A local energy with a node for a sum of exponentials

(a) A particle in three dimensions has H = −∇² + V with V = −20e^(−r) + 2e^(−2r) (ħ²/2m = 1). E₀ < E₁ < … are its levels among s states. Bound the excited level E₁.
(b) As in (a), with V = −36e^(−r) + 2e^(−2r).
(c) As in (a), with V = −60e^(−r) + 2e^(−2r).

Bounds are rounded outwards (lower ones down, upper ones up). Gaps and percentages come from the rounded numbers as printed.

(a) On u = rψ, with u(0) = 0, H acts as −u″ + Vu. Put z = 1 − e^(−r) ∈ (0, 1), so that z′ = 1 − z and V = −18 + 16z + 2z².

Let ξ = P exp(−∫W dr) have one node. States that vanish at ξ's node form a subspace of codimension one, on which Barta's argument works on each side, so E₁ ≥ inf U with U = Hξ/ξ = V + W′ − W² + (2WP′ − P″)/P. W is chosen to cancel the pole, and primes mean d/dr.

Take P = z − 3/5 and W = −249/(250z) − 2/5 + 13z/5. Then
  2WP′ − P″ = −249/(125z) + 274/125 + 5z − 26z²/5 = (83/(25z) + 47/25 − 26z/5)(z − 3/5)
  V + W′ − W² = 249/(62500z²) − 2241/(1250z) − 6488/625 + 387z/25 − 119z²/25
  U = 249/(62500z²) + 1909/(1250z) − 5313/625 + 257z/25 − 119z²/25
  z²(U + 38/25) = 249/62500 + 1909z/1250 − 4363z²/625 + 257z³/25 − 119z⁴/25 = z(z − 11/20)²(1261/250 − 119z/25) + 139z/100000 + 3z²/400 + 249/62500 ≥ 0
so E₁ ≥ −38/25 = −1.52.

Upper bound. The eigenvalues of H on any two-dimensional subspace, its Ritz values, lie above E₀ and E₁ in turn. Take φ = z e^(−r/2) and the orthogonal χ = (z − 3/4)φ. Matrix elements are taken as (g, Hh) = ∫(g′h′ + Vgh). Averaging over the normalized φ², ⟨zⁿ⁺¹⟩/⟨zⁿ⟩ = (n + 3)/(n + 4), so ⟨1/z²⟩ = 3, ⟨1/z⟩ = 3/2, ⟨z⟩ = 3/4, ⟨z²⟩ = 3/5, ⟨z³⟩ = 1/2 and ⟨z⁴⟩ = 3/7. Then
  (φ, Hφ) = ⟨1/z² − 3/z − 63/4 + 16z + 2z²⟩ = 3 − 9/2 − 63/4 + 12 + 6/5 = −81/20
  (φ, Hχ) = ⟨−3/(4z²) + 17/(4z) + 101/16 − 105z/4 + 29z²/2 + 2z³⟩ = −9/4 + 51/8 + 101/16 − 315/16 + 87/10 + 1 = 9/20
  (χ, Hχ) = ⟨9/(16z²) − 75/(16z) + 217/64 + 163z/8 − 277z²/8 + 13z³ + 2z⁴⟩ = 27/16 − 225/32 + 217/64 + 489/32 − 831/40 + 13/2 + 6/7 = −201/2240
  ‖χ‖² = ⟨9/16 − 3z/2 + z²⟩ = 9/16 − 9/8 + 3/5 = 3/80
The Ritz values solve (E + 81/20)(E + 67/28) = 27/5, so E₀ ≤ −451/140 − √((29/35)² + 27/5) < −5.68 and E₁ ≤ −451/140 + √((29/35)² + 27/5) < −0.75.

So −1.52 ≤ E₁ ≤ −0.75, a gap of 16% of the spacing E₁ − E₀ (4.82). Numerically (uncertified) E₁ ≈ −1.282. On the same scale the lower bound misses it by 4.9%, and the upper by 11%.

(b) Put z = 1 − e^(−r) ∈ (0, 1), so that z′ = 1 − z and V = −34 + 32z + 2z².

Take P = z − 1/2 and W = −1/z − 5/12 + 23z/6. Then
  2WP′ − P″ = −2/z + 13/6 + 15z/2 − 23z²/3 = (4/z + 11/3 − 23z/3)(z − 1/2)
  V + W′ − W² = −11/(6z) − 3265/144 + 1129z/36 − 457z²/36
  U = 13/(6z) − 2737/144 + 853z/36 − 457z²/36
  z(U + 37/6) = 13/6 − 1849z/144 + 853z²/36 − 457z³/36 = (z − 2/5)²(2437/180 − 457z/36) + 1/2250 + 79z/3600 ≥ 0
so E₁ ≥ −37/6 > −6.17.

Upper bound. Take φ = z e^(−r) and the orthogonal χ = (z − 3/5)φ. Averaging over the normalized φ², ⟨zⁿ⁺¹⟩/⟨zⁿ⟩ = (n + 3)/(n + 5), so ⟨1/z²⟩ = 6, ⟨1/z⟩ = 2, ⟨z⟩ = 3/5, ⟨z²⟩ = 2/5, ⟨z³⟩ = 2/7 and ⟨z⁴⟩ = 3/14. Then
  (φ, Hφ) = ⟨1/z² − 4/z − 30 + 32z + 2z²⟩ = 6 − 8 − 30 + 96/5 + 4/5 = −12
  (φ, Hχ) = ⟨−3/(5z²) + 22/(5z) + 11 − 236z/5 + 154z²/5 + 2z³⟩ = −18/5 + 44/5 + 11 − 708/25 + 308/25 + 4/7 = 27/35
  (χ, Hχ) = ⟨9/(25z²) − 96/(25z) + 8/5 + 828z/25 − 1567z²/25 + 148z³/5 + 2z⁴⟩ = 54/25 − 192/25 + 8/5 + 2484/125 − 3134/125 + 296/35 + 3/7 = −41/175
  ‖χ‖² = ⟨9/25 − 6z/5 + z²⟩ = 9/25 − 18/25 + 2/5 = 1/25
The Ritz values solve (E + 12)(E + 41/7) = 729/49, so E₀ ≤ −125/14 − √((43/14)² + 729/49) < −13.85 and E₁ ≤ −125/14 + √((43/14)² + 729/49) < −3.99.

So −6.17 ≤ E₁ ≤ −3.99, a gap of 24% of the spacing E₁ − E₀ (9.19). Numerically (uncertified) E₁ ≈ −5.333. On the same scale the lower bound misses it by 9.1%, and the upper by 15%.

(c) Put z = 1 − e^(−r) ∈ (0, 1), so that z′ = 1 − z and V = −58 + 56z + 2z².

Take P = z − 2/5 and W = 49z/10 − 123/(125z). Then
  2WP′ − P″ = −246/(125z) + 371/125 + 44z/5 − 49z²/5 = (123/(25z) + 122/25 − 49z/5)(z − 2/5)
  V + W′ − W² = 246/(15625z²) − 123/(125z) − 54321/1250 + 511z/10 − 2201z²/100
  U = 246/(15625z²) + 492/(125z) − 48221/1250 + 413z/10 − 2201z²/100
  z²(U + 398/25) = 246/15625 + 492z/125 − 28321z²/1250 + 413z³/10 − 2201z⁴/100 = z(z − 2/5)²(47157/2000 − 2201z/100) + (227/2000)z(z − 6/5)² + 246/15625 ≥ 0
so E₁ ≥ −398/25 > −16.0.

Upper bound. Take φ = z e^(−3r/2) and the orthogonal χ = (z − 1/2)φ. Averaging over the normalized φ², ⟨zⁿ⁺¹⟩/⟨zⁿ⟩ = (n + 3)/(n + 6), so ⟨1/z²⟩ = 10, ⟨1/z⟩ = 5/2, ⟨z⟩ = 1/2, ⟨z²⟩ = 2/7, ⟨z³⟩ = 5/28 and ⟨z⁴⟩ = 5/42. Then
  (φ, Hφ) = ⟨1/z² − 5/z − 207/4 + 56z + 2z²⟩ = 10 − 25/2 − 207/4 + 28 + 4/7 = −719/28
  (φ, Hχ) = ⟨−1/(2z²) + 9/(2z) + 139/8 − 309z/4 + 55z² + 2z³⟩ = −5 + 45/4 + 139/8 − 309/8 + 110/7 + 5/14 = 15/14
  (χ, Hχ) = ⟨1/(4z²) − 13/(4z) − 7/16 + 197z/4 − 405z²/4 + 54z³ + 2z⁴⟩ = 5/2 − 65/8 − 7/16 + 197/8 − 405/14 + 135/14 + 5/21 = −163/336
  ‖χ‖² = ⟨1/4 − z + z²⟩ = 1/4 − 1/2 + 2/7 = 1/28
The Ritz values solve (E + 719/28)(E + 163/12) = 225/7, so E₀ ≤ −1649/84 − √((127/21)² + 225/7) < −27.9 and E₁ ≤ −1649/84 + √((127/21)² + 225/7) < −11.3.

So −16.0 ≤ E₁ ≤ −11.3, a gap of 31% of the spacing E₁ − E₀ (15.1). Numerically (uncertified) E₁ ≈ −13.86. On the same scale the lower bound misses it by 14%, and the upper by 17%.